Ground-state phase diagram of the lattice gas on the hexagonal lattice of chains

The infinite hexagonal lattice of chains consists of the integer points (x, y, z), with metric R² = 3x² + 3xy + 3y² + 2z². Each site has an occupation n = 0 or 1, and H = Σ V nᵢnⱼ + Σ W nᵢnⱼnₖ − Σ μ nᵢ, counting each pair once, with couplings labelled by symmetry class. W acts on every image of the equilateral triangle (0,0,0), (1,0,0), (0,1,0) (2 per site).

class | R² | example | pairs per site
1 | 2 | (0,0,0) to (0,0,1) | 1
2 | 3 | (0,0,0) to (1,0,0) | 3

Bound the ground-state energy per site, E₀, for all real V₁, V₂, W and μ.

With spatial averages θ = ⟨n⟩, P = ⟨nᵢnⱼ⟩ and T = ⟨nᵢnⱼnₖ⟩, the energy per site is E = −μθ + V₁P₁ + 3V₂P₂ + 2WT. An inequality that holds in every state of a small cluster can be averaged over all the cluster's symmetry images. That makes it a linear constraint on these moments in any configuration, periodic or not. Below, a, b, c, … are the values on a cluster's sites, in order, and brackets give the classes of their pairs.

On the pair a (0,0,0), b (0,0,1) [in class 1], L₁ = ⟨b(1−a)⟩ = θ − P₁ ≥ 0.
On the sites of L₁, L₂ = ⟨(1−a)(1−b)⟩ = 1 − 2θ + P₁ ≥ 0.
On the equilateral triangle a (0,0,0), b (1,0,0), c (0,1,0) [all pairs in class 2; abc in T], ⟨ab(1−c) + ac(1−b) + bc(1−a)⟩ = 3P₂ − 3T, so L₃ = P₂ − T ≥ 0.
On the sites of L₃, ⟨a(1−b)(1−c) + b(1−a)(1−c) + c(1−a)(1−b)⟩ = 3θ − 6P₂ + 3T, so L₄ = θ − 2P₂ + T ≥ 0.
On the sites of L₃, L₅ = ⟨(1−a)(1−b)(1−c)⟩ = 1 − 3θ + 3P₂ − T ≥ 0.
On a (0,0,0), b (1,0,0), c (0,1,0), d (0,0,1), e (1,0,1), f (0,1,1), add these lines, whose means follow the arrows:
  ad + be + cf → 3P₁
  −(ab + ac + bc + de + df + ef) → −6P₂
  2(abc + def) → 4T
Over 2⁶ states the least sum is −1, so L₆ = 1 + 3P₁ − 6P₂ + 4T ≥ 0.
On the sites of L₆, add:
  −(a + b + c + d + e + f) → −6θ
  ad + be + cf → 3P₁
  ab + ac + bc + de + df + ef → 6P₂
  −2(abc + def) → −4T
Over 2⁶ states the least sum is −2, so L₇ = 2 − 6θ + 3P₁ + 6P₂ − 4T ≥ 0.

These, with the obvious P₁ ≥ 0 and T ≥ 0, enclose a polytope with 10 vertices. As E is linear, its least value at a vertex bounds E₀ from below.

vertex | k with Lₖ = 0 | θ | P₁ | P₂ | T | E
I | 1, 2, 3, 4, 5 | 1 | 1 | 1 | 1 | V₁ + 3V₂ + 2W − μ
II | 1, 3, 4 | 0 | 0 | 0 | 0 | 0
III | 2, 3, 4, 6, 7 | 1/2 | 0 | 1/2 | 1/2 | (3V₂ + 2W − μ)/2
IV | 2, 5, 6, 7 | 1/2 | 0 | 1/6 | 0 | (V₂ − μ)/2
V | 1, 4, 5 | 2/3 | 2/3 | 1/3 | 0 | (2V₁ + 3V₂ − 2μ)/3
VI | 2, 4, 5, 6 | 2/3 | 1/3 | 1/3 | 0 | (V₁ + 3V₂ − 2μ)/3
VII | 1, 3, 5 | 1/3 | 1/3 | 0 | 0 | (V₁ − μ)/3
VIII | 3, 5, 7 | 1/3 | 0 | 0 | 0 | −μ/3
IX | 2, 3, 5, 7 | 2/3 | 1/3 | 1/2 | 1/2 | (2V₁ + 9V₂ + 6W − 4μ)/6
X | 4, 6 | 1/3 | 0 | 1/6 | 0 | (3V₂ − 2μ)/6

Periodic structures realize these:
I: the full lattice.
II: the empty lattice.
III: particles only where z ≡ 0 mod 2 (2-site cell, space group P6/mmm).
IV: particles only where y + z ≡ 0 mod 2 (2-site cell, space group Immm).
V: vacancies only where x − y ≡ 0 mod 3 (3-site cell, space group P6/mmm).
VI: vacancies only where x − y − z ≡ 0 mod 3 (3-site cell, space group R-3m).
VII: particles only where x − y ≡ 0 mod 3 (3-site cell, space group P6/mmm).
VIII: particles only where x − y − z ≡ 0 mod 3 (3-site cell, space group R-3m).
IX: vacancies only where 2x − 2y + 3z ≡ 0, 2 mod 6 (6-site cell, space group P6/mmm).
X: particles only where 2x − 2y + 3z ≡ 0, 2 mod 6 (6-site cell, space group P6/mmm).

As all 10 are realized, the bound is always exact. A realized vertex is a ground state wherever no adjacent vertex (in brackets) is lower, for example:
VIII: μ ≥ 0 (II), 9V₂ + 6W ≥ μ (III), 3V₂ ≥ μ (IV), V₁ ≥ 0 (VII), 2V₁ + 9V₂ + 6W ≥ 2μ (IX).
IX: 4V₁ + 9V₂ + 6W ≥ 2μ (I), μ ≥ 2V₁ (III), μ ≥ 2V₁ + 6V₂ + 6W (IV), 2μ ≥ 2V₁ + 9V₂ + 6W (VIII).
X: 2μ ≥ 3V₂ (II), 6V₂ + 6W ≥ μ (III), μ ≤ 0 (IV), 2V₁ + 3V₂ ≥ 2μ (VI).

The last table starts from the box in which each moment has its own range, and admits the Lₖ by cluster size. It counts the region's vertices and those that a structure realizes. The searches whose results were kept took 0.2 s, with candidate clusters and inequalities already listed.

inequalities | vertices | realized | relative volume
none | 16 | 2 | 152
up to 2 sites | 12 | 2 | 38.1
up to 3 sites | 10 | 8 | 1.03
up to 6 sites | 10 | 10 | 1.00